Quantum free energy of a sextic well with a negative quartic term at T = 2

With ħ and Boltzmann's constant 1, H = p²/2 + V on the whole line, and V = (1/2)x⁶ − x⁴ + 2x². Bound F = −T ln Z, where Z = tr e^(−H/T).

Bounds are rounded outwards (lower ones down, upper ones up), and the gaps between them come from the printed numbers, unless stated otherwise.

Take a Gaussian state centred at 0 with variances 2/5 in x and 7/3 in p. By Wick, ⟨x⁶⟩ = 24/25, ⟨x⁴⟩ = 12/25 and ⟨x²⟩ = 2/5, so ⟨H⟩ = 7/6 + 12/25 − 12/25 + 4/5 = 59/30. The variances' product is (n + ½)² = 14/15, and that Bose occupation n gives the entropy S = (n + 1)ln(n + 1) − n ln n ≈ 0.9167. Any state has ⟨H⟩ − TS ≥ F (Gibbs–Bogoliubov), so F ≤ 0.1333.

Oscillator states |n⟩ of frequency 5/2 have ⟨H⟩ = (2/25)n³ − (3/25)n² + (197/100)n + 193/200, whose lowest values are 0.965, 2.895, 5.065, 7.955, 12.045. By Peierls's inequality their Boltzmann factors sum to at most Z, so all those with n ≤ 39 together give F ≤ 0.0960.

From below, V = (3/2)x² + P with P = ((1/2)x²)(x² − 1)² ≥ 0. Dropping P lowers every level, and leaves a harmonic well with floor 0 and ω² = 3. The floor plus T ln(2 sinh(ω/2T)), about −0.2256, gives F ≥ −0.2256.

Golden–Thompson, tr e^(A+B) ≤ tr e^A e^B, puts F above its classical value: Z ≤ √(T/2π) ∫e^(−V/T). The first factor is 0.56419, and interval arithmetic puts the integral at most 1.8534, so F ≥ −0.0894. Keeping ω²x²/2 with the kinetic energy, for ω = 2, Mehler's kernel gives Z ≤ √(ω/(2π sinh(ω/T))) ∫exp((κx² − V)/T) with κ = ω²/2 − Tω tanh(ω/2T) ≈ 0.1515. The first factor is 0.52044, and with κ unrounded the integral is at most 1.92062, so F ≥ 0.0008.

Jensen's inequality for paths about their centroid (Feynman–Hibbs) smears V with variance 1/(12T) = 1/24 into (1/2)x⁶ − (11/16)x⁴ + (229/128)x² + 725/9216. The same formula then bounds Z from below, with an integral of at least 1.74027, so F ≤ 0.0367. Binding paths to their centroid with frequency ω = 2 (Feynman–Kleinert) cuts the variance to v = (T/ω²)(u coth u − 1) ≈ 0.0409884, where u = ω/2T, and adds T ln(sinh u/u) − ω²v/2 ≈ 0.000673. The potential is then about 0.5x⁶ − 0.6926x⁴ + 1.792x² + 0.07813. Unrounded, it gives an integral of at least 1.7415, so F ≤ 0.0353.

Another split, picked for its gap in a larger basis, is V = (19/2)x² − 18 + P with P = ((1/2)x² + 2)(x² − 3)². Now keep P, and let Π project on the harmonic well's lowest states. The levels of ΠHΠ bound F from above. Replacing P by the smaller PΠ(ΠPΠ)⁻¹ΠP (Bazley–Fox) bounds it from below, and changes only finitely many harmonic levels, so the rest sum exactly. Gaps are relative to the estimated mean energy above V's minimum, Δ ≈ 1.94.
states | F ≥ | F ≤ | gap/Δ | time
2 | −7.498 | 0.798 | 428% | <0.01 s
4 | −1.124 | 0.263 | 71% | <0.01 s
6 | −0.011 | 0.075 | 4.4% | <0.01 s
8 | 0.0309 | 0.0349 | 0.21% | <0.01 s
12 | 0.03202 | 0.03225 | 0.012% | <0.01 s
16 | 0.032063 | 0.032074 | 0.00057% | <0.01 s
24 | 0.0320650 | 0.0320651 | 5.2×10⁻⁶% | <0.01 s
With 8 states the first levels lie in [0.9229, 0.9231], [2.814, 2.817], [5.00, 5.02], [7.67, 7.69], [10.68, 11.03]. With the first split, 12 states would leave an unrounded gap of 0.16% of Δ. That split's harmonic bound beats the first row's lower bound.

These are the bounds on F over a range of temperatures, with each simple method's parameters chosen anew.
T | harmonic: F ≥ | classical: F ≥ | Mehler: F ≥ | 24 states | Gaussian: F ≤ | Peierls: F ≤ | Hibbs: F ≤ | Kleinert: F ≤
8 | −11.504 | −9.352 | −9.304 | [−9.265, −9.264] | −8.463 | −8.872 | −9.264 | −9.264
4 | −3.317 | −2.529 | −2.464 | [−2.427, −2.426] | −2.112 | −2.266 | −2.424 | −2.424
2 | −0.226 | −0.090 | 0.0008 | [0.032, 0.033] | 0.134 | 0.096 | 0.037 | 0.036
1 | 0.671 | 0.604 | 0.745 | [0.766, 0.767] | 0.794 | 0.788 | 0.778 | 0.772
1/2 | 0.850 | 0.654 | 0.896 | [0.911, 0.912] | 0.922 | 0.920 | 0.954 | 0.917